Vibrational levels v = 0 to 5 of ²³Na¹¹B⁻

The ²Π state of ²³Na¹¹B⁻, not rotating and with electron spin ignored, is modelled in cm⁻¹ on the whole line by

H = −3.261 d²/dx² + V, V = 3724y² + 50y³ + 250y⁴ − 70y⁵, y = 1 − e⁻ˣ < 1.

Here x = 1.2(r − 2.725) for a bond length r in Å, and the reduced mass 7.4444 u gives the kinetic coefficient K = 3.261. V was fitted to B3LYP/def2-TZVPPD energies from 2.33 to 3.54 Å (rms error 2 cm⁻¹ about its unrounded minimum) and made to keep a single well outside that range; the rounded numbers define H.

Enclose the eigenvalues E₀ < … < E₅. Could a single Morse curve have these 6 levels? All claims are about this model, not about experiment.

Bounds, including derived ones and any figure marked "at least", are rounded outwards (lower ones down, upper ones up). Unless stated otherwise, widths and differences come from the printed numbers.

A lower bound on E₅ from a trial function needs one on E₆ first. The Morse curve M = 3800(y + 0.0008)² − 6 lies under V, since V − M ≈ 5.998 − 6.08y − 76y² + 50y³ + 250y⁴ − 70y⁵ is never negative for y ≤ 1 (Sturm's theorem). Its levels, 222.815(v + ½) − 3.261(v + ½)² − 6, are lower bounds by the min–max principle: E₀ ≥ 104.5, E₁ ≥ 320.8, E₂ ≥ 530.6, E₃ ≥ 733.9, E₄ ≥ 930.6, E₅ ≥ 1120.8 and E₆ ≥ 1304.5.

As trial functions take φ_v = exp(−(33.65 − v)x − 34.13e⁻ˣ) L_v^(67.3 − 2v)(68.26e⁻ˣ), with L a Laguerre polynomial. They are the eigenfunctions of a Morse curve close to 3798.6(y + 0.000586)², and their mean energies ε and variances σ² are rational. Kato's inequalities, ε − σ²/(β − ε) ≤ E_v ≤ ε + σ²/(ε − α) for E_(v−1) ≤ α < ε < β ≤ E_(v+1), pass each level's best bound so far to its neighbour. Going down, the first step is 1124.09100 − 10.649/(1304.5 − 1124.09100) for E₅. Going up from E₀ ≤ 109.5619, the first step is 324.19593 + 2.5592/214.63403 for E₁.

v | ε | σ² | lower | upper
0 | 109.56187 | 1.409 | 109.5553 | 109.5619
1 | 324.19593 | 2.5592 | 324.1836 | 324.2079
2 | 533.00936 | 3.5377 | 532.9919 | 533.0263
3 | 735.95760 | 4.0483 | 735.9370 | 735.9776
4 | 932.99825 | 5.5578 | 932.9691 | 933.0265
5 | 1124.09100 | 10.649 | 1124.0319 | 1124.1468

Lehmann's method uses all functions at once: if (H − λ)(H − 1304.5) is negative on a j-dimensional space, at least j levels lie between λ and 1304.5, and as at most 6 lie below that, E_(6−j) > λ. Take exp(−(28.65 + k)x − 34.13e⁻ˣ) for k = 0, …, N − 1, which span φ₀ to φ₅ at N = 6. With Ritz values from above, the widths, in parts per million of the fundamental (214.6 cm⁻¹), are as follows. The first row is the table above, and the others are taken before rounding. Only the first row's time includes optimizing the exponents.

functions | E₀ | E₁ | E₂ | E₃ | E₄ | E₅ | time
one each | 31 | 110 | 160 | 190 | 270 | 540 | 500 ms
N = 6 | 0.084 | 0.75 | 3.5 | 21 | 51 | 240 | 6 ms
N = 10 | <0.001 | <0.001 | <0.001 | 0.0015 | 0.062 | 14 | 8 ms
N = 14 | <0.001 | <0.001 | <0.001 | <0.001 | <0.001 | 0.0025 | 10 ms

Combining the same 6 functions divides the width by 370 for E₀, and by 2.3 for E₅. For v = 3, ε is provably below E_v (by 0.00031), so the mean alone would have been a false upper bound. The best of these enclosures for ²³Na¹¹B⁻, rounded outwards, are:

v | E_v | E_v − 2E_(v−1) + E_(v−2)
0 | [109.55822, 109.55823] | –
1 | [324.19177, 324.19178] | –
2 | [533.00819, 533.00820] | [−5.81715, −5.81711]
3 | [735.95791, 735.95792] | [−5.86672, −5.86668]
4 | [932.99460, 932.99461] | [−5.91305, −5.91301]
5 | [1124.07494, 1124.07495] | [−5.95637, −5.95633]

A Morse spectrum has equal second differences, so these levels are not one. Extrapolating it from the lowest three gives 10E₂ − 15E₁ + 6E₀ for v = 5. That lies in [1124.55452, 1124.55483], and is too high by at least 0.47 cm⁻¹.

Gaps and ratios use the printed bounds unless stated. Intermediate decimals and uncertified values are each rounded from full precision.